Ground-state bootstrap of two coupled Kerr oscillators with two-photon driving

Bosonic modes a and b have, with no cut-off on the number of quanta,
  H = a†²a² − 3a†a − 0.25(a†² + a²) + b†²b² − 3b†b − 0.25(b†² + b²) − 0.25a†b†ab − 2(a†b + b†a).
Bound its lowest eigenvalue E₀ on both sides.

Bounds, including derived ones, are rounded outwards (lower ones down, upper ones up). Widths and growth factors come from the printed numbers.

Means are taken in a ground state, averaged over (a, b) → (−a, −b), (a, b) → (b, a) and complex conjugation, so they are real. The equations of motion are
  [a, H] = 2a†a² − 0.25b†ab − 0.5a† − 3a − 2b
  [b, H] = −0.25a†ab + 2b†b² − 2a − 0.5b† − 3b
Stationarity, ⟨[O, H]⟩ = 0, gives
  O = a²: 4⟨a†a³⟩ − 0.5⟨b†a²b⟩ − 4⟨a²⟩ − ⟨a†a⟩ − 4⟨ab⟩ − 0.5 = 0
  O = ab: 1.75⟨a†a²b⟩ + 1.75⟨b†ab²⟩ − 2⟨a²⟩ − 6.25⟨ab⟩ − ⟨b†a⟩ − 2⟨b²⟩ = 0
  O = b²: −0.5⟨a†ab²⟩ + 4⟨b†b³⟩ − 4⟨ab⟩ − 4⟨b²⟩ − ⟨b†b⟩ − 0.5 = 0
No operator lowers the ground energy, so ⟨O†[H, O]⟩ ≥ 0:
  O = a: −2⟨a†²a²⟩ + 0.25⟨a†b†ab⟩ + 0.5⟨a²⟩ + 3⟨a†a⟩ + 2⟨b†a⟩ ≥ 0
  O = a†: 2⟨a†²a²⟩ − 0.25⟨a†b†ab⟩ − 0.5⟨a²⟩ + ⟨a†a⟩ − 2⟨b†a⟩ − 0.25⟨b†b⟩ − 3 ≥ 0
  O = a†a: ⟨a²⟩ + 2⟨b†a⟩ ≥ 0
  O = a†b: 2.25⟨a†²b†a²b⟩ − 2.25⟨a†b†²ab²⟩ + 2⟨a†b†a²⟩ − 0.5⟨b†a²b⟩ + 0.5⟨a†ab²⟩ + 4.5⟨a†b†ab⟩ − 2⟨b†²ab⟩ − 2.25⟨b†²b²⟩ + 2⟨b†a⟩ + 0.5⟨b²⟩ ≥ 0

For a short certificate, H equals −21.4 + v†Gv, where the positive pivots of G's Gaussian elimination show that it is a sum of squares:
  v = (b², a², b†b, b†a, a†b, a†a, 1), G = [0.05, 0.037, 0, 0, 0, 0, −0.25; 0.037, 0.05, 0, 0, 0, 0, −0.25; 0, 0, 0.95, −0.3, 0.3, −0.365, −2.095; 0, 0, −0.3, 0.24, −0.037, 0.3, −0.7; 0, 0, 0.3, −0.037, 0.24, −0.3, −0.7; 0, 0, −0.365, 0.3, −0.3, 0.95, −2.095; −0.25, −0.25, −2.095, −0.7, −0.7, −2.095, 21.4], pivots ≈ 0.050, 0.023, 0.95, 0.15, 0.12, 0.030, 0.13
So E₀ ≥ −21.4.

By themselves, squares O†O with O above degree 2 add nothing, since their leading terms can't cancel. They count in the rows that impose both ⟨O†O⟩ ≥ 0 and ⟨O†[H, O]⟩ ≥ 0. The table has the least and greatest ⟨H⟩ that the constraints allow, for all O up to a degree, from exactly checked semidefinite duals. The width between them is relative to 2.66, the best upper bound's gain over the best coherent state, whose energy is about −17.286.

constraints | free moments | lower | upper | width | seconds
squares only | 15 | −20.16 | none | — | 0.04
both, degree 2 | 21 | −20.12 | −5.40 | 5.5 | 0.1
both, degree 3 | 44 | −19.992 | −18.52 | 0.55 | 0.3
both, degree 4 | 78 | −19.9493 | −19.78 | 0.064 | 2
both, degree 5 | 125 | −19.9463 | −19.9429 | 0.0013 | 10
both, degree 6 | 187 | −19.94449788 | −19.9433 | 4.5×10⁻⁴ | 80

A trial state with 30 oscillator states a mode gives E₀ ≤ −19.94449787. With constraints left out at degree 4, each bound's distance from the opposite end of the best interval, [−19.94449788, −19.94449787], grows by the factor in brackets:

restriction | lower | upper
O above degree 2 only annihilates | −20.043 (×21) | −6.96 (×79)
O above degree 2 has at most one creation operator | −19.982 (×7.8) | −11.37 (×52)
no O above degree 2 mixes modes | −19.988 (×9.1) | −14.04 (×36)
⟨O†[H, O]⟩ ≥ 0 only to degree 3, stationarity kept | −19.9510 (×1.4) | −19.69 (×1.5)
⟨O†O⟩ only to degree 3 | −19.971 (×5.5) | −19.63 (×1.9)

With ⟨H⟩ at most the trial state's energy, the constraints bound other means, beside uncertified values.

mean of | certified at degree 4 | an optimum with squares only
a†a | [3.473, 3.498] | 3.49
a†²a² | [9.86, 10.01] | 9.85
a†² + a² | [5.122, 5.211] | 5.18
a†b + b†a | [6.671, 6.716] | 6.70
a†b† + ab | [5.71, 5.82] | 5.78
a†b†ab | [11.64, 11.80] | 11.71

The best coherent state, rounded to a = 1.8 and b = 1.8, gives E₀ ≤ −17.269. The ratio ⟨a†²a²⟩/⟨a†a⟩² is in [0.805, 0.830], so the number distribution is narrower than Poisson's. The covariance of a†a and b†b is negative, in [−0.60, −0.26].